A quantum dot of 18 unit cubes in three layers

Layer 1:
· · · · ·
· · A · ·
B C D E F
G · · · ·

Layer 2:
H · · · ·
I J K L ·
· M N O P
· · · · ·

Layer 3:
· · · · ·
· Q · · ·
· R · · ·
· · · · ·

Layers are stacked along z, with x to the right and y up the page. Bound the lowest eigenvalue λ of the continuum −∇² in the union of A to R, with ψ = 0 on its surface. Then bound the probabilities of some well-occupied cubes.

Bounds, including those on probabilities, are rounded outwards (lower ones down, upper ones up). Gaps and the probabilities' ranges come from the printed bounds.

Enlarging the dot lowers λ, so the enclosing 5×4×3 box gives λ ≥ π²(1/25 + 1/16 + 1/9) ≥ 2.108. The ball of the same volume 18, with a radius just under 1.6258, lies lower too (Faber–Krahn), so λ ≥ π²/1.6258² ≥ 3.733. Along a wall-to-wall chord of length ℓ, the kinetic energy is at least π²/ℓ² per unit probability. Summed over the axis-parallel chords through a point, 1/ℓ² is 1/16 + 1/9 + 1/4 = 61/144 in M; 1/25 + 1/4 + 1/4 = 27/50 in D; 1/16 + 1/4 + 1/4 = 9/16 in J, K, N and O; 1/25 + 1/9 + 1 = 259/225 in C; 1/25 + 1/4 + 1 = 129/100 in B, E and F; 1/16 + 1/4 + 1 = 21/16 in I, L and P; and no less in A, G, H, Q and R. So λ ≥ 61π²/144 ≥ 4.180.

A plane section, which costs at least its own lowest level (certified separately), can replace two of the chords. Each cube then pays for its section and for the chord normal to it.

normal | sections and their lower bounds | a cheapest cube | λ ≥
x | CJMQR 4.69; ADKN 4.93; ELO 9.58; BG, FP, HI 12.33 | C: 4.69 + π²/25 | 5.08
y | BCDEFMNOPR 3.01; AIJKLQ 7.26; G, H 19.73 | B: 3.01 + π²/4 | 5.47
z | HIJKLMNOP 3.42; ABCDEFG 7.94; QR 12.33 | M: 3.42 + π²/9 | 4.51

The inscribed 4×1×2 box CDEFMNOP gives λ ≤ 21π²/16 ≤ 12.96. A better trial state mixes the normalized ground states of four boxes, each extended by zero: u₁ on CDEFMNOP (4×1×2, level 12.96), u₂ on JKLMNO (3×2×1, level 13.44), u₃ on ADKN (1×2×2, level 14.81) and u₄ on JMQR (1×2×2, level 14.81). Where they overlap, (∫uᵢuⱼ, ∫∇uᵢ·∇uⱼ) is (0.321, 1.79) for u₁u₂; (0.347, 1.94) for u₁u₃; (0.0458, 0.0283) for u₁u₄; (0.429, 2.60) for u₂u₃; (0.214, 1.30) for u₂u₄. These are rounded to the safe side, and ψ = 10u₁ + 10u₂ + 7u₃ + 3u₄ has ∫ψ² ≥ 446.428 and ∫|∇ψ|² ≤ 4572.278, so λ ≤ 10.25.

Hersch's method gives each shared face its own number p, and adds p∫ψ² over that face to the energy on one side and −p∫ψ² on the other, which changes nothing in total. Each cube then separates into intervals with these Robin coefficients at their ends (∞ at walls), and λ is at least the lowest cube's level. The table gives each interval's two coefficients and its ground state, with rounded constants and coordinates measured within the cube, and adds up the exact levels, each rounded down.

cube | x ends: ground state | y | z | level ≥
A | (∞, ∞): sin(πx) | (−1.2, ∞): sinh(0.790(1−y)) | (∞, −1.4): sinh(1.14z) | 9.86 − 0.63 − 1.31 = 7.92
B | (∞, −2.9): sinh(2.88x) | (3.4, ∞): sin(2.51(1−y)) | (∞, ∞): sin(πz) | −8.31 + 6.28 + 9.86 = 7.83
C | (2.9, −1.3): sinh(1.21x + 0.44) | (∞, ∞): sin(πy) | (∞, −1.2): sinh(0.790z) | −1.46 + 9.86 − 0.63 = 7.77
D | (1.3, 1.5): cos(1.50x − 0.71) | (∞, 1.2): sin(2.09y) | (∞, −0.6): sin(1.05z) | 2.24 + 4.37 + 1.10 = 7.71
E | (−1.5, 1.8): sinh(1.49(1−x) + 1.2) | (∞, ∞): sin(πy) | (∞, −1): z | −2.21 + 9.86 = 7.65
F | (−1.8, ∞): sinh(1.68(1−x)) | (∞, ∞): sin(πy) | (∞, −0.7): sin(0.921z) | −2.82 + 9.86 + 0.84 = 7.88
G | (∞, ∞): sin(πx) | (∞, −3.4): sinh(3.39y) | (∞, ∞): sin(πz) | 9.86 − 11.51 + 9.86 = 8.21
H | (∞, ∞): sin(πx) | (−3.4, ∞): sinh(3.39(1−y)) | (∞, ∞): sin(πz) | 9.86 − 11.51 + 9.86 = 8.21
I | (∞, −2.9): sinh(2.88x) | (∞, 3.4): sin(2.51y) | (∞, ∞): sin(πz) | −8.31 + 6.28 + 9.86 = 7.83
J | (2.9, −0.4): sin(0.845x + 0.28) | (−0.4, ∞): sin(1.26(1−y)) | (∞, 2.3): sin(2.35z) | 0.71 + 1.59 + 5.50 = 7.80
K | (0.4, 1.5): cos(1.21x − 0.32) | (−0.4, ∞): sin(1.26(1−y)) | (1.4, ∞): sin(2.15(1−z)) | 1.46 + 1.59 + 4.61 = 7.66
L | (−1.5, ∞): sinh(1.29(1−x)) | (−1.1, ∞): sinh(0.553(1−y)) | (∞, ∞): sin(πz) | −1.66 − 0.31 + 9.86 = 7.89
M | (∞, −0.2): sin(1.43x) | (∞, 0.4): sin(1.79y) | (1.2, 2): cos(1.56z − 0.65) | 2.05 + 3.20 + 2.44 = 7.69
N | (0.2, 1): cos(0.990x − 0.20) | (∞, 0.4): sin(1.79y) | (0.6, ∞): sin(1.88(1−z)) | 0.97 + 3.20 + 3.53 = 7.70
O | (−1, 2.4): sinh(0.831(1−x) + 0.36) | (∞, 1.1): sin(2.06y) | (1, ∞): sin(2.03(1−z)) | −0.70 + 4.24 + 4.11 = 7.65
P | (−2.4, ∞): sinh(2.36(1−x)) | (∞, ∞): sin(πy) | (0.7, ∞): sin(1.92(1−z)) | −5.56 + 9.86 + 3.68 = 7.98
Q | (∞, ∞): sin(πx) | (0.3, ∞): sin(1.74(1−y)) | (−2.3, ∞): sinh(2.25(1−z)) | 9.86 + 3.03 − 5.06 = 7.83
R | (∞, ∞): sin(πx) | (∞, −0.3): sin(1.35y) | (−2, ∞): sinh(1.92(1−z)) | 9.86 + 1.82 − 3.67 = 8.01

Hence λ ≥ 7.65, set by E and O, which beats the planes' 5.47. Subdividing tightens this. Each row below uses the optimal p on its grid for the lower bound, and Rayleigh–Ritz with piecewise triquadratic functions for the upper one. Graded parts grow as 1:3:5 from both ends.

parts per side | numbers p | functions | lower | upper | gap/upper | time
1 | 24 | 49 | 7.74 | 9.01 | 14% | 9 ms
2 equal | 312 | 723 | 8.00 | 8.80 | 9.1% | 40 ms
4 equal | 2976 | 7399 | 8.32 | 8.71 | 4.5% | 0.5 s
4 graded | 2976 | 7399 | 8.42 | 8.69 | 3.1% | 0.6 s
6 graded | 10584 | 26939 | 8.53 | 8.67 | 1.6% | 5.0 s

Add a potential ±v where the ground state has probability P. As a trial state it gives λ(±v) ≤ λ ± vP, so with λ ≤ 8.67, Hersch's lower bounds on λ(+v) and λ(−v) confine P.

place | v | λ(+v) ≥ | λ(−v) ≥ | proved range of P | best trial state
N | 5 | 9.53 | 6.65 | 17.2% to 40.4% | 29.3%
K | 5 | 9.05 | 7.18 | 7.6% to 29.8% | 17.0%
D | 5 | 8.96 | 7.26 | 5.8% to 28.2% | 15.3%